Bound states of a network with eight attractive vertices and two leads

The wires are FI, HJ of length 1; AB, AC, EH, FG, HK, IJ of length 2; AD, BG, CE, EF of length 3. Half-infinite leads start at B and G. A continuous ψ has the energy ∫ψ′² + Σαψ(vertex)², with α = −3 at C, H, I and J; α = −2 at B, D, E and G; α = 0 at F and K; α = 2 at A. Count the levels λ = −κ² below the continuum, and bound them.

Bounds on λ and κ are rounded outwards (lower ones down, upper ones up), and for the supersolution κ coth κℓ is rounded down and κ/sinh κℓ up. Percentages and factors come from the printed bounds, and are rounded up.

For given vertex values, named after the vertices, the least energy is approached with ψ linear on the wires and nearly constant on the leads:

10A²/3 − 7B²/6 − 13C²/6 − 5D²/3 − 5E²/6 + 11F²/6 − 7G²/6 − H² − 3I²/2 − 3J²/2 + K²/2 − AB − AC − 2AD/3 − 2BG/3 − 2CE/3 − 2EF/3 − EH − FG − 2FI − 2HJ − HK − IJ
= −(5/3)(D + A/5)² + (1/2)(K − H)² + (17/5)(A − 5B/34 − 5C/34)² − (253/204)(B + 15C/253 + 68G/253)² − (1697/759)(C + 253E/1697 − 15G/1697)² − (3655/3394)(G + 2E/731 + 1697F/3655)² − (3437/4386)(E + 208F/491 + 2193H/3437)² + (5416/2455)(F + 65H/677 − 2455I/5416)² − (5693/4739)(H − 455I/5693 + 4739J/5693)² − (88611/45544)(I + 8804J/29537)² − (29225/59074)J².

With eight negative squares, there are exactly eight negative levels.

Cutting every wire at its midpoint lowers all levels, and forcing ψ = 0 at a vertex's neighbours raises the lowest. Either way, each attractive vertex is left at the centre of a star, whose κ solves one equation.

vertex | cut star | pinned star
B, G | κ[1 + tanh(κ) + tanh(3κ/2)] = 2, κ ≤ 0.801 | κ[1 + coth(2κ) + coth(3κ)] = 2, κ ≥ 0.618
C | κ[tanh(κ) + tanh(3κ/2)] = 3, κ ≤ 1.579 | κ[coth(2κ) + coth(3κ)] = 3, κ ≥ 1.49
D | κ[tanh(3κ/2)] = 2, κ ≤ 2.01 | κ[coth(3κ)] = 2, κ ≥ 1.99
E | κ[tanh(κ) + 2 tanh(3κ/2)] = 2, κ ≤ 0.839 | κ[coth(2κ) + 2 coth(3κ)] = 2, κ ≥ 0.605
H | κ[tanh(κ/2) + 2 tanh(κ)] = 3, κ ≤ 1.305 | κ[coth(κ) + 2 coth(2κ)] = 3, κ ≥ 0.828
I, J | κ[tanh(κ/2) + tanh(κ)] = 3, κ ≤ 1.803 | κ[coth(κ) + coth(2κ)] = 3, κ ≥ 1.4

So −4.05 ≤ λ₁ ≤ −3.96.

For given vertex values, the least energy plus κ²∫ψ² is a quadratic form. Its matrix Q has the diagonal α + κ×(leads) + Σκ coth κℓ and the off-diagonals −κ/sinh κℓ. At κ = 2.01, (κ coth κℓ, κ/sinh κℓ) is (2.083, 0.549) for ℓ = 1; (2.011, 0.073) for ℓ = 2; (2.010, 0.010) for ℓ = 3. Rounded down and applied to (1, 1, 1, 20, 1, 1, 1, 1, 1, 1, 1), Q gives

A: 8.032×1 − 0.073×(1 + 1) − 0.010×20 = 7.686
B: 4.031×1 − 0.073×1 − 0.010×1 = 3.948
C: 1.021×1 − 0.073×1 − 0.010×1 = 0.938
D: 0.010×20 − 0.010×1 = 0.19
E: 4.031×1 − 0.010×(1 + 1) − 0.073×1 = 3.938
F: 6.104×1 − 0.010×1 − 0.073×1 − 0.549×1 = 5.472
G: 4.031×1 − 0.010×1 − 0.073×1 = 3.948
H: 3.105×1 − 0.073×(1 + 1) − 0.549×1 = 2.41
I: 1.094×1 − 0.549×1 − 0.073×1 = 0.472
J: 1.094×1 − 0.549×1 − 0.073×1 = 0.472
K: 2.011×1 − 0.073×1 = 1.938

Such a positive vector with no negative row (a supersolution) makes Q positive semidefinite, so λ₁ ≥ −4.0401. In general Q has one negative pivot for each level below −κ². Take the pivots from A to K.

At κ = 2 they are 8.00, 4.00, 1.00, 1.2×10⁻⁵, 4.00, 6.08, 4.00, 3.08, 1.03, 0.972, 2.00, and at 1.999 the negative one is D's −0.00099, so −4.0000 ≤ λ₁ ≤ −3.9960.
At κ = 1.589 they are 6.78, 2.77, 0.181, −0.411, 2.77, 4.91, 2.77, 1.91, 0.228, 0.0046, 1.11, and at 1.588 the negative ones are D's −0.41 and K's −0.0059, so −2.5250 ≤ λ₂ ≤ −2.5217.
At κ = 1.499 they are 6.51, 2.50, 0.0024, −0.501, 2.04, 4.66, 2.50, 1.66, 0.056, −0.538, 1.50, and at 1.498 the negative ones are D's −0.50, E's −0.22 and J's −0.53, so −2.2471 ≤ λ₃ ≤ −2.2440.
At κ = 1.426 they are 6.30, 2.28, −0.142, −0.574, 2.30, 4.46, 2.28, 1.46, −0.083, 0.0054, 0.171, and at 1.425 the negative ones are C's −0.14, D's −0.57, I's −0.084 and J's −0.0039, so −2.0335 ≤ λ₄ ≤ −2.0306.
At κ = 0.718 they are 4.35, 0.230, −1.49, −1.27, 0.298, 2.61, 0.086, −0.688, −1.52, 0.228, 0.0060, and at 0.717 the negative ones are C's −1.5, D's −1.3, H's −0.70, I's −1.5 and K's −0.045, so −0.5156 ≤ λ₅ ≤ −0.5140.
At κ = 0.696 they are 4.29, 0.170, −1.53, −1.29, 0.243, 2.54, −0.032, −0.821, −0.826, 0.192, 0.015, and at 0.695 the negative ones are C's −1.5, D's −1.3, G's −0.038, H's −0.84, I's −0.92 and K's −0.36, so −0.4845 ≤ λ₆ ≤ −0.4830.
At κ = 0.549 they are 3.96, −0.216, −1.76, −1.42, −0.103, 2.84, −0.0047, 5.32, −0.485, 1.11, 0.511, and at 0.548 the negative ones are B's −0.22, C's −1.8, D's −1.4, E's −0.11, G's −0.0095, I's −0.64 and J's −0.050, so −0.3015 ≤ λ₇ ≤ −0.3003.
At κ = 0.333 they are 3.58, −0.718, −2.05, −1.58, −0.514, 2.20, −0.642, −0.424, −1.74, 1.15, 0.0040, and at 0.332 the negative ones are B's −0.72, C's −2.0, D's −1.6, E's −0.52, G's −0.64, H's −0.43, I's −1.7 and K's −8.4×10⁻⁵, so −0.11089 ≤ λ₈ ≤ −0.11022.

Against those upper bounds, κ² of the deepest cut stars overstates the binding energies by at most 1.2%, 29%, 45%, 23%, a factor of 3.4, 46%, a factor of 2.2 and a factor of 5.9, and the supersolution, with κ set just above the numerical ground state's, overstates the first by at most 1.2%.